20 particles with the screened vortex repulsion K₀(2r) in a periodic 2D cell

20 identical classical particles lie in a periodic cell of area 20, which is a 1 : 2 rectangle. They and their images interact by v(r) = K₀(2r). Enclose e₀, the least value of the energy per particle e.

Bounds, including those on the frustration, are rounded outwards (lower ones down, upper ones up). Gaps come from the printed bounds.

The edges are 3.162, 6.325, and the wave exp(2πik·x) with indices (n₁ n₂) has k² = q/40, where q = 4n₁² + n₂². Take Ewald's split v = s + w with s = ∫ exp(−τr²) exp(−1/τ) dτ/(2τ) over τ > π, and let a hat denote the Fourier transform. Then e = b + ½ Σ s(r) + ½ Σ m ŵ(k). The first sum is over a particle's partners and images, averaged over particles, and the second over k ≠ 0, with m = |Σ exp(2πik·x)|²/400. The constant is b = [ŵ(0) − w(0)]/2 = 0.3557349. Both sums are nonnegative, so e₀ ≥ 0.3557.

A Bravais lattice fits if its reciprocal basis has integer indices with determinant ±20. The best found are:
basis | q | first three r (partners) | ½ Σ s | ½ Σ m ŵ | e, at most
(2 5) (2 −5) | 41, 41 | 1.012 (4), 1.265 (2), 1.581 (2) | 0.0080482 | 0.0086762 | 0.372460
(3 1) (2 −6) | 37, 52 | 0.962 (2), 1.14 (2), 1.151 (2) | 0.00818 | 0.00883 | 0.37275
(1 6) (3 −2) | 40, 40 | 1 (4), 1.414 (4), 2 (4) | 0.00860 | 0.00929 | 0.37363
(2 −4) (3 4) | 32, 52 | 0.894 (2), 1.14 (2), 1.304 (2) | 0.01113 | 0.01212 | 0.37899
The best of 304 numerical descents is lower by 7.3×10⁻⁵. A particle's nearest partners average 1 at 0.98, 2.4 at 1.01–1.05, 0.2 at 1.07, 0.4 at 1.08, 0.4 at 1.11 and 0.2 at 1.12, and its verified energy gives e₀ ≤ 0.372387.

Following Delsarte and Yudin, move a function g(x) = Σ g_k cos(2πk·x)/20 from the first sum to the second. Both stay nonnegative if g lies below s summed over images and g_k ≥ −ŵ(k), and the bound rises by [g₀ − g(0)]/2. Linear programs find g, and Taylor bounds on boxes prove the inequality. Gaps are relative to the 0.0167 between b and the upper bound. Unused waves have g_k = 0, so their ½ Σ m ŵ is dropped, which is listed for the best trial on the same scale. The relaxed (dual) optimum can give an unused wave an impossible m ≤ −0.002, and the first with k² < 5.5 is named.
q up to | waves | lower bound | gap | dropped | violated | seconds
13 | 20 | 0.3578 | 87% | 51% | m(0 4) = −0.66 | 0.1
25 | 42 | 0.3617 | 64% | 51% | m(1 5) = −0.31 | 0.3
41 | 70 | 0.36365 | 52% | 7.8% | m(3 5) = −0.068 | 0.4
89 | 142 | 0.37029 | 13% | under 0.1% | m(2 9) = −0.013 | 0.4
128 | 204 | 0.37043 | 12% | under 0.1% | m(2 11) = −0.028 | 1.3
200 | 318 | 0.370446 | 12% | under 0.1% | m(3 13) = −0.083 | 0.7
So 0.370446 ≤ e₀ ≤ 0.372387.

Some waves of the best certificate, with m averaged over those related by symmetry (uncertified; 0 means zero within the solvers' tolerance):
indices | number | q | k | ŵ | ŵ + g_k | m, relaxed | m, trial
(0 1) | 2 | 1 | 0.158 | 0.847 | 0.844 | 0 | 0
(0 2) | 2 | 4 | 0.316 | 0.420 | 0.413 | 0 | 2×10⁻⁷
(1 0) | 2 | 4 | 0.316 | 0.420 | 0.413 | 0 | 1×10⁻⁸
(0 5) | 2 | 25 | 0.791 | 0.0224 | 0.0107 | 0 | 0
(2 3) | 4 | 25 | 0.791 | 0.0224 | 0.0111 | 0 | 9×10⁻⁸
(1 5) | 4 | 29 | 0.851 | 0.0144 | 0.00559 | 0 | 3×10⁻⁶
(2 4) | 4 | 32 | 0.894 | 0.0104 | 0.00250 | 0 | 0.0001
(0 6) | 2 | 36 | 0.949 | 0.00684 | 0 | 0.17 | 0.013
(3 0) | 2 | 36 | 0.949 | 0.00684 | 0 | 0.0043 | 2×10⁻⁶
(3 1) | 4 | 37 | 0.962 | 0.00617 | 1.1×10⁻⁵ | 0 | 0.00045
(1 6) | 4 | 40 | 1.000 | 0.00454 | 0 | 0.029 | 0.0002
(3 2) | 4 | 40 | 1.000 | 0.00454 | 4.1×10⁻⁵ | 0 | 0.11
(2 5) | 4 | 41 | 1.012 | 0.00411 | 0 | 0.047 | 0.74
(3 3) | 4 | 45 | 1.061 | 0.00275 | 0 | 0.62 | 0.11
(0 7) | 2 | 49 | 1.107 | 0.00186 | 0 | 0.78 | 0
(2 6) | 4 | 52 | 1.140 | 0.00139 | 1.9×10⁻⁵ | 0 | 0.012
(3 4) | 4 | 52 | 1.140 | 0.00139 | 0 | 0.35 | 0.0019
(1 7) | 4 | 53 | 1.151 | 0.00126 | 2.0×10⁻⁵ | 0 | 0.12
(3 5) | 4 | 61 | 1.235 | 0.000591 | 0.00030 | 0 | 3×10⁻⁵
(0 8) | 2 | 64 | 1.265 | 0.000446 | 0.0013 | 0 | 0.0002
(0 10) | 2 | 100 | 1.581 | 1.73×10⁻⁵ | 0.00071 | 0 | 0.49
Over all waves, and from unrounded values, the trial's ½ Σ (ŵ + g_k) m is 40% of the gap, with 18% from (0 10), and its pairs' s − g is the rest.

The infinite triangular crystal has e = 0.369938. This cell provably frustrates it, by between 0.00050 and 0.0025 per particle.